Is Seidl's plan optimal for two particles with a Lorentzian repulsion?

On a continuous line, the unit cells from x = 0 to 6 have constant densities ρ = A 0.1, B 0.3, C 0.6, D 0.6, E 0.3, F 0.1. Pairs at distance d repel with w = 9/(d² + 9). V is the least mean repulsion of any plan, a joint distribution of the 2 positions with density ρ.

Bounds on V are rounded outwards (lower ones down, upper ones up), and percentages come from the printed numbers. Numbers after “at least” are rounded down, and those after “within” up, as is the constant κ.

With ∫xρ = 6 and ∫x²ρ ≈ 21.07, the mean d² of a pair is at most 2(21.07 − 36/2) = 6.14, which would need a fixed centre of mass. As w is falling and convex in d², V ≥ 0.594.

The running totals of ρ are 0.1, 0.4, 1, 1.6, 1.9, 2. Seidl's plan puts particles where they reach t and t + 1, for t uniform in (0, 1), moving linearly through
t | positions | repulsion, at the unrounded positions
0 | 0, 3 | 0.500
0.1 | 1, 3.17 | 0.657
0.4 | 2, 3.67 | 0.764
0.6 | 2.33, 4 | 0.764
0.9 | 2.83, 5 | 0.657
1 | 3, 6 | 0.500
Integrating over t gives V ≤ 0.694160. The plan would be optimal if w were convex in d, but w is concave below d ≈ 1.73. The tangent at d = 3 stays under w down to 0, and using it on that stretch makes w convex and gives V ≥ 0.666666. The two differ because neighbours come within 1.67.

A plan on cell centres becomes a continuous one, with the same distances, when all particles slide together across their cells. This one gives V ≤ 0.696:
probability | cells | d | repulsion, rounded
0.1 | AD | 3 | 0.500
0.3 | BD | 2 | 0.692
0.2 | CD | 1 | 0.900
0.3 | CE | 2 | 0.692
0.1 | CF | 3 | 0.500

For a lower bound, take any plan and round each coordinate up or down at random, independently and without bias, to a mesh of spacing h. That adds a variance of h²/6 on average, so if w″ ≤ κ the repulsion rises by at most κh²/6 for each pair. Here w″ peaks at d² = 9, and κ = 0.0556 suffices. Whatever the plan, each cell's weight goes equally to its ends, giving node occupations m. So for any potential u on the nodes, the rounded plan costs at least the mesh bound, Σmu + min(repulsion − Σu), minimized over all their configurations. For h = 1, with an optimal u rounded:
x = 0, 1, 2, 3, 4, 5, 6: m = 0.05, 0.2, 0.45, 0.6, 0.45, 0.2, 0.05; u = 0, 0.168, 0.36, 0.5, 0.332, 0.14, 0
Rounded down, Σmu is 0.673 and the minimum is 0, with particles at 0 and 3.

Finer meshes, with upper bounds from sliding plans across cells of side h (the best of which stands for V in gap/V), give
h | nodes | mesh bound | κh²/6, rounded up | V ≥ | V ≤ | gap/V | time
1 | 7 | 0.673 | 0.010 | 0.663 | 0.696 | 4.8% | 0.01 s
1/2 | 13 | 0.6802 | 0.0024 | 0.6778 | 0.6883 | 1.5% | <0.01 s
1/4 | 25 | 0.68336 | 0.00058 | 0.68278 | 0.68508 | 0.34% | 0.01 s
1/8 | 49 | 0.68396 | 0.00015 | 0.68381 | 0.68443 | 0.091% | 0.02 s
1/16 | 97 | 0.684130 | 0.000037 | 0.684093 | 0.684244 | 0.022% | 0.04 s
1/32 | 193 | 0.684171 | 0.000010 | 0.684161 | 0.684201 | 0.0058% | 0.08 s

In the finest mesh plan, particles come as close as 0.031, and the centre of mass has variance 0.33, against 0.50 in Seidl's. A particle's mean distance to its nearest neighbour, by its cell, is (uncertified)
cell | A | B | C | D | E | F
Seidl's plan | 2.58 | 1.92 | 1.94 | 1.94 | 1.92 | 2.58
mesh plan | 2.92 | 2.25 | 1.72 | 1.72 | 2.25 | 2.92

The best of these bounds are 0.684161 ≤ V ≤ 0.684201, so Seidl's plan is too high by at least 1.4%. Changing the range in w = s/(d² + s), and taking the better of the mesh h = 1/16 and the bounds from Seidl's plan:
s | V ≥ | V ≤ | Seidl's plan | which is
1 | 0.2091 | 0.2092 | 0.2092 | optimal, as the tangent at d = 1 leaves w unchanged at all its distances
4 | 0.50701 | 0.50713 | 0.50713 | within 0.024%, but not proved optimal
25 | 0.8392 | 0.8394 | 0.8608 | too high by at least 2.5%
81 | 0.9361 | 0.9363 | 0.9520 | too high by at least 1.6%